Closed walks for free fermions on an infinite chain of corner-sharing squares

Each site has one fermion mode, and the number of particles is free. H is the sum of h over all shifts of the site numbers by multiples of 3. Enclose the ground-state energy per cell, e₀, for
  (a) h = (−c₁†c₂ − c₁†c₃ − c₂†c₄ − c₃†c₄ + h.c.) + c₁†c₁ − c₂†c₂ − c₃†c₃
  (b) h = (−c₁†c₂ − c₁†c₃ − c₂†c₄ − c₃†c₄ + h.c.) + 2c₂†c₂ + 2c₃†c₃

Bounds, including intermediate ones, are rounded outwards (lower ones down, upper ones up). Percentages come from the rounded numbers as printed.

(a) Let T be the one-particle matrix, with traces per cell. Filling its negative levels gives e₀ = (tr T − S)/2, with S = tr |T|. S is bounded through the traces of powers of T, which are sums over closed walks. Here tr T = −1. Applied to each site's unit vector, T, T² and T³ give the nonzero amplitudes (with × marking repeats)
  site 1: {−1 ×4, 1}, {2 ×2, 5}, {−7 ×4, −2 ×4, 2 ×2, 5}
  site 2 (and 3, in another order): {−1 ×3}, {1 ×4, 2, 3}, {−7 ×2, −3, −2 ×3, −1 ×4}
Their squared norms add up to tr T² = 5 + 2·3 = 11, tr T⁴ = 33 + 2·17 = 67 and tr T⁶ = 245 + 2·123 = 491. By Hölder's inequality, √((tr T²)³/tr T⁴) ≤ S ≤ √(n tr T²) for n sites. That is √(11³/67) ≤ S ≤ √(3·11), or 4.4570 ≤ S ≤ 5.7446.

By the rows' sums of absolute values, every level has a size x between 0 and 5. Sum over the levels a polynomial that is nonnegative there, and whose only odd power is x:
  (x − 2)²(5 − x)(x + 9) = −x⁴ + 57x² − 196x + 180, so S ≤ (−67 + 57·11 + 180·3)/196 = 275/49 ≤ 5.6123
  (x² − 4x + 3)²(x² + 8x + 19) = x⁶ − 23x⁴ + 235x² − 384x + 171, so S ≤ (491 − 23·67 + 235·11 + 171·3)/384 = 16/3 ≤ 5.3334
  x(2x − 5)²(5 − x)(8x² + 80x + 225) = −32x⁶ + 1300x⁴ − 18125x² + 28125x, so S ≥ (32·491 − 1300·67 + 18125·11)/28125 ≥ 4.5506
Finally, e₀ = (−1 − S)/2.

Hence −3.1667 ≤ e₀ ≤ −2.7753, a gap of 17% of the upper bound's depth below the spectrum's mean (at −1/2). A grid of wavevectors gives −3.127 (uncertified).

(b) Here tr T = 4. Applied to each site's unit vector, T, T² and T³ give the nonzero amplitudes
  site 1: {−1 ×4}, {−2 ×4, 2 ×2, 4}, {−10 ×4, −2 ×4, 4 ×2, 8}
  site 2 (and 3): {−1 ×2, 2}, {−2 ×2, 1 ×4, 2, 6}, {−10 ×2, −2 ×2, 4 ×4, 8, 16}
So tr T² = 4 + 2·6 = 16, tr T⁴ = 40 + 2·52 = 144 and tr T⁶ = 512 + 2·592 = 1696. By Hölder's inequality, √(16³/144) ≤ S ≤ √(3·16), or 5.3333 ≤ S ≤ 6.9283.

Now x ≤ 4:
  (x − 2)²(4 − x)(x + 8) = −x⁴ + 44x² − 144x + 128, so S ≤ (−144 + 44·16 + 128·3)/144 = 59/9 ≤ 6.5556
  (x² − 5x + 5)²(x² + 10x + 30) = x⁶ − 35x⁴ + 575x² − 1250x + 750, so S ≤ (1696 − 35·144 + 575·16 + 750·3)/1250 = 6.4848
  x(2x − 5)²(4 − x)(36x² + 324x + 845) = −144x⁶ + 4504x⁴ − 56325x² + 84500x, so S ≥ (144·1696 − 4504·144 + 56325·16)/84500 ≥ 5.8798
Finally, e₀ = (4 − S)/2.

Hence −1.2424 ≤ e₀ ≤ −0.9399, a gap of 10% of the upper bound's depth below the spectrum's mean (at 2). A grid of wavevectors gives −1.127.